Three strictly correlated electrons in a nanocrystal of 13 cubes

In continuous space, the density ρ is constant on unit cubes, listed with their lowest corners: A (1,3,0) 0.1, B (0,2,1) 0.8, C (0,3,1) 0.2, D (1,3,1) 0.2, E (1,1,2) 0.1, F (1,2,2) 0.2, G (2,2,2) 0.1, H (1,3,2) 0.7, J (1,0,3) 0.1, K (1,1,3) 0.1, L (1,2,3) 0.1, M (1,3,3) 0.2, P (1,3,4) 0.1. Pairs at distance d repel with w = 1/d. V is the least mean repulsion of any plan, a joint distribution of the 3 positions with density ρ.

Bounds on V are rounded outwards (lower ones down, upper ones up). Gaps come from the printed numbers.

With ∫rρ = (3.6, 8.6, 6.8) and ∫r²ρ = 50.00, the mean d² of a pair is at most (50.00 − 133.16/3) ≈ 5.61, which would need a fixed centre of mass. As w is falling and convex in d², V ≥ 1.266.

A plan on cell centres becomes a continuous one, with the same distances, when all particles slide together across their cells. This one gives V ≤ 1.625:
probability | cells | d² | repulsion, rounded
0.1 | ABH | 3, 4, 3 | 0.5774 + 0.5000 + 0.5774 = 1.6548
0.1 | BDF | 2, 2, 2 | 0.7071 + 0.7071 + 0.7071 = 2.1213
0.1 | BDM | 2, 6, 4 | 0.7071 + 0.4082 + 0.5000 = 1.6153
0.1 | BGH | 5, 3, 2 | 0.4472 + 0.5774 + 0.7071 = 1.7317
0.1 | BHJ | 3, 9, 10 | 0.5774 + 0.3333 + 0.3162 = 1.2269
0.1 | BHK | 3, 6, 5 | 0.5774 + 0.4082 + 0.4472 = 1.4328
0.1 | BHL | 3, 5, 2 | 0.5774 + 0.4472 + 0.7071 = 1.7317
0.1 | BHP | 3, 11, 4 | 0.5774 + 0.3015 + 0.5000 = 1.3789
0.1 | CEH | 6, 2, 4 | 0.4082 + 0.7071 + 0.5000 = 1.6153
0.1 | CFM | 3, 5, 2 | 0.5774 + 0.4472 + 0.7071 = 1.7317

For a lower bound, take any plan and round each coordinate up or down at random, independently and without bias, to a mesh of spacing h. That adds a variance of h²/6 on average, so if w″ ≤ κ the repulsion rises by at most κh²/6 for each pair and axis, or 3κh²/2 in all. Lowering 1/d to (3c² − d²)/(2c³) for d < c makes κ = 2/c³. Whatever the plan, each cell's weight goes equally to its corners, giving node occupations m. So for any potential u on the nodes, the rounded plan costs at least the mesh bound, Σmu + min(repulsion − Σu), minimized over all their configurations. For h = 1 and c = 2.4, with an optimal u rounded:
y = 3, z = 0, x = 1, 2: m = 0.0125, 0.0125; u = 0.239, 0.204
y = 4, z = 0, x = 1, 2: m = 0.0125, 0.0125; u = 0.204, 0.169
y = 2, z = 1, x = 0, 1: m = 0.1, 0.1; u = 0.315, 0.425
y = 3, z = 1, x = 0, 1, 2: m = 0.125, 0.1625, 0.0375; u = 0.386, 0.498, 0.436
y = 4, z = 1, x = 0, 1, 2: m = 0.025, 0.0625, 0.0375; u = 0.293, 0.395, 0.351
y = 1, z = 2, x = 1, 2: m = 0.0125, 0.0125; u = 0.315, 0.266
y = 2, z = 2, x = 0, 1, 2, 3: m = 0.1, 0.1375, 0.05, 0.0125; u = 0.418, 0.552, 0.484, 0.302
y = 3, z = 2, x = 0, 1, 2, 3: m = 0.125, 0.2625, 0.15, 0.0125; u = 0.496, 0.64, 0.588, 0.353
y = 4, z = 2, x = 0, 1, 2: m = 0.025, 0.1375, 0.1125; u = 0.387, 0.531, 0.477
y = 0, z = 3, x = 1, 2: m = 0.0125, 0.0125; u = 0.098, 0.069
y = 1, z = 3, x = 1, 2: m = 0.0375, 0.0375; u = 0.265, 0.241
y = 2, z = 3, x = 1, 2, 3: m = 0.0625, 0.075, 0.0125; u = 0.483, 0.444, 0.267
y = 3, z = 3, x = 1, 2, 3: m = 0.15, 0.1625, 0.0125; u = 0.587, 0.534, 0.327
y = 4, z = 3, x = 1, 2: m = 0.1125, 0.1125; u = 0.476, 0.437
y = 0, z = 4, x = 1, 2: m = 0.0125, 0.0125; u = 0.02, 0
y = 1, z = 4, x = 1, 2: m = 0.025, 0.025; u = 0.166, 0.132
y = 2, z = 4, x = 1, 2: m = 0.025, 0.025; u = 0.294, 0.26
y = 3, z = 4, x = 1, 2: m = 0.05, 0.05; u = 0.352, 0.32
y = 4, z = 4, x = 1, 2: m = 0.0375, 0.0375; u = 0.294, 0.259
y = 3, z = 5, x = 1, 2: m = 0.0125, 0.0125; u = 0.131, 0.098
y = 4, z = 5, x = 1, 2: m = 0.0125, 0.0125; u = 0.098, 0.069
Rounded down, Σmu is 1.3371 and the minimum is −0.1223, with particles at (1, 2, 1), (1, 4, 2) and (2, 2, 4).

Finer meshes, with upper bounds from sliding plans across cells of side h (the best of which stands for V in gap/V), give
h | nodes | c | mesh bound | 3κh²/2, rounded up | V ≥ | V ≤ | gap/V | time
1 | 51 | 2.4 | 1.214 | 0.218 | 0.996 | 1.625 | 43% | 0.05 s
1/2 | 229 | 2 | 1.348 | 0.094 | 1.254 | 1.466 | 14% | 1 s
None of these lower bounds beats the first one, from the moments.

Averages over the finest plan (uncertified):
one electron in | the others' centre | nearest neighbour
A, around (1.5, 3.5, 0.5) | (1.2, 3.0, 2.4) | 2.0
B, around (0.5, 2.5, 1.5) | (1.6, 3.0, 2.6) | 1.8
C, around (0.5, 3.5, 1.5) | (1.5, 2.7, 2.6) | 1.7
D, around (1.5, 3.5, 1.5) | (1.0, 2.6, 2.5) | 1.7
E, around (1.5, 1.5, 2.5) | (1.1, 3.4, 2.1) | 2.0
F, around (1.5, 2.5, 2.5) | (0.9, 3.3, 1.9) | 1.7
G, around (2.5, 2.5, 2.5) | (0.8, 3.0, 2.0) | 1.9
H, around (1.5, 3.5, 2.5) | (1.1, 2.5, 2.2) | 1.7
J, around (1.5, 0.5, 3.5) | (1.2, 3.2, 2.1) | 2.9
K, around (1.5, 1.5, 3.5) | (1.1, 3.2, 2.0) | 2.4
L, around (1.5, 2.5, 3.5) | (1.0, 3.0, 1.7) | 2.0
M, around (1.5, 3.5, 3.5) | (1.1, 2.8, 1.7) | 1.9
P, around (1.5, 3.5, 4.5) | (1.0, 2.8, 1.8) | 2.3